Bazley against Temple for (π⁻, μ⁻, ⁷Li)

With rounded mass ratios and Coulomb forces alone, (π⁻, μ⁻, ⁷Li) has masses 4/3, 1 and 62 and charges −1, −1 and 3. In the 3D continuum (ħ = 1),
H = 3p₁²/8 + p₂²/2 + p₃²/124 + 1/r₁₂ − 3/r₁₃ − 3/r₂₃.
E is the bottom of the spectrum at zero total momentum.

Final and intermediate bounds are rounded outwards (lower ones down, upper ones up), with the masses around a fixed centre rounded up. Gaps come from the printed bounds.

1. Bazley's projection. Since p₃² = (p₁ + p₂)² = p₁²/3 − p₂²/2 + (3/2)((2/3)p₁ + p₂)², the kinetic energy is at least that of masses 1.33 and 1.01 around a fixed centre. Without 1/r₁₂ the ground state is exp(−3.99r₁₃ − 3.03r₂₃), at −5.985 − 4.545 = −10.53, and the next level is 3.40875 higher. That alone gives E ≥ −10.53. The bare ground state has ⟨r₁₂⟩ = 3/7.98 + 3/6.06 − (3·3.99² + 7·3.99·3.03 + 3·3.03²)/(2·7.02³) ≤ 0.6399, so by Cauchy–Schwarz 1/r₁₂ is at least 1/0.6399 times its projector. That lifts this one state and leaves the next level where it is.
E ≥ −10.53 + min(1/0.6399, 3.40875) ≥ −8.968. It also shows that H's second level is at least −7.122.

2. Unscreened exponents. For ψ = exp(−3.92r₁₃ − 2.95r₂₃),
Hψ/ψ = −2556323/248000 + 1/(310r₁₃) − 3/(1240r₂₃) + 1/r₁₂ − (2891/15500)·cos θ, with θ the angle at 3.
1/r₁₃ has mean and standard deviation 3.92, and 1/r₂₃ has 2.95; cos θ has mean 0 and variance 1/3. These are independent. Particle 2's cloud has the potential 1/r − (2.95 + 1/r)e^(−5.9r), and ⟨1/r₁₂²⟩ = ∫k dk/((1 + k²/61.4656)(1 + k²/34.81))².
⟨1/r₁₂⟩ = 3.92·2.95·(3.92² + 3·3.92·2.95 + 2.95²)/6.87³ ≈ 2.095686
⟨1/r₁₂²⟩ = 2·11.564²·24.0689/6.6639² − 8·11.564⁴·ln(3.92/2.95)/6.6639³ ≈ 7.525431, so Var(1/r₁₂) ≈ 3.1335
⟨1/(r₁₂r₁₃)⟩ = 3.92²·2.95·9.82/6.87² ≈ 9.431747, so their covariance is about 1.2167
⟨1/(r₁₂r₂₃)⟩ = 2.95²·3.92·10.79/6.87² ≈ 7.798985, so their covariance is about 1.6167
⟨cos θ/r₁₂⟩ = 11.564²/6.87³ ≈ 0.41243
H's mean is −2556323/248000 + (1/310)·3.92 − (3/1240)·2.95 + 2.095686, between −8.207 and −8.206, so E ≤ −8.206. Its variance, about ((1/310)·3.92)² + ((3/1240)·2.95)² + (2891/15500)²/3 + 3.1335 + (1/155)·1.2167 − (3/620)·1.6167 − (2891/7750)·0.41243, is at most 2.992.
Temple's inequality, mean − variance/(second level − mean), gives E ≥ −8.207 − 2.992/(8.206 − 7.122) ≥ −10.968.

3. Screened exponents. For ψ = exp(−3.7r₁₃ − 2.5r₂₃),
Hψ/ψ = −41761/4960 − 41/(248r₁₃) − 57/(124r₂₃) + 1/r₁₂ − (37/248)·cos θ.
1/r₁₃ has mean and standard deviation 3.7, and 1/r₂₃ has 2.5.
⟨1/r₁₂⟩ = 3.7·2.5·(3.7² + 3·3.7·2.5 + 2.5²)/6.2³ ≈ 1.850947
⟨1/r₁₂²⟩ = 2·9.25²·19.94/7.44² − 8·9.25⁴·ln(3.7/2.5)/7.44³ ≈ 5.890945, so Var(1/r₁₂) ≈ 2.4649
⟨1/(r₁₂r₁₃)⟩ = 3.7²·2.5·8.7/6.2² ≈ 7.746033, so their covariance is about 0.89753
⟨1/(r₁₂r₂₃)⟩ = 2.5²·3.7·9.9/6.2² ≈ 5.955710, so their covariance is about 1.3283
⟨cos θ/r₁₂⟩ = 9.25²/6.2³ ≈ 0.35901
H's mean is −41761/4960 − (41/248)·3.7 − (57/124)·2.5 + 1.850947, between −8.330 and −8.329, so E ≤ −8.329. Its variance, about ((41/248)·3.7)² + ((57/124)·2.5)² + (37/248)²/3 + 2.4649 − (41/124)·0.89753 − (57/62)·1.3283 − (37/124)·0.35901, is at most 2.543.
Temple's inequality gives E ≥ −8.330 − 2.543/(8.329 − 7.122) ≥ −10.437.

4. Retuned exponents, aimed at Temple's bound. For ψ = exp(−3.8r₁₃ − 2.66r₂₃),
Hψ/ψ = −2829157/310000 − 11/(124r₁₃) − 921/(3100r₂₃) + 1/r₁₂ − (2527/15500)·cos θ.
1/r₁₃ has mean and standard deviation 3.8, and 1/r₂₃ has 2.66.
⟨1/r₁₂⟩ = 3.8·2.66·(3.8² + 3·3.8·2.66 + 2.66²)/6.46³ ≈ 1.94370
⟨1/r₁₂²⟩ = 2·10.108²·21.5156/7.3644² − 8·10.108⁴·ln(3.8/2.66)/7.3644³ ≈ 6.48797, so Var(1/r₁₂) ≈ 2.7100
⟨1/(r₁₂r₁₃)⟩ = 3.8²·2.66·9.12/6.46² ≈ 8.39419, so their covariance is about 1.0081
⟨1/(r₁₂r₂₃)⟩ = 2.66²·3.8·10.26/6.46² ≈ 6.61042, so their covariance is about 1.4402
⟨cos θ/r₁₂⟩ = 10.108²/6.46³ ≈ 0.37899
H's mean is −2829157/310000 − (11/124)·3.8 − (921/3100)·2.66 + 1.94370, between −8.310 and −8.309, so E ≤ −8.309. Its variance, about ((11/124)·3.8)² + ((921/3100)·2.66)² + (2527/15500)²/3 + 2.7100 − (11/62)·1.0081 − (921/1550)·1.4402 − (2527/7750)·0.37899, is at most 2.299.
Temple's inequality gives E ≥ −8.310 − 2.299/(8.309 − 7.122) ≥ −10.247.

Result: −8.968 ≤ E ≤ −8.329. Relative to the trial state's total binding, 8.329, the gaps are 26.4% (no repulsion), 7.7% (Bazley), 31.7% (Temple, unscreened exponents), 25.3% (Temple, screened exponents) and 23.0% (Temple, retuned exponents). A large basis gives −8.383 (uncertified), 0.585 above the lower bound and 0.054 below the upper. By Eckart's inequality, the ground state's weight in exp(−3.7r₁₃ − 2.5r₂₃) is at least (8.329 − 7.122)/(8.968 − 7.122) ≥ 0.65.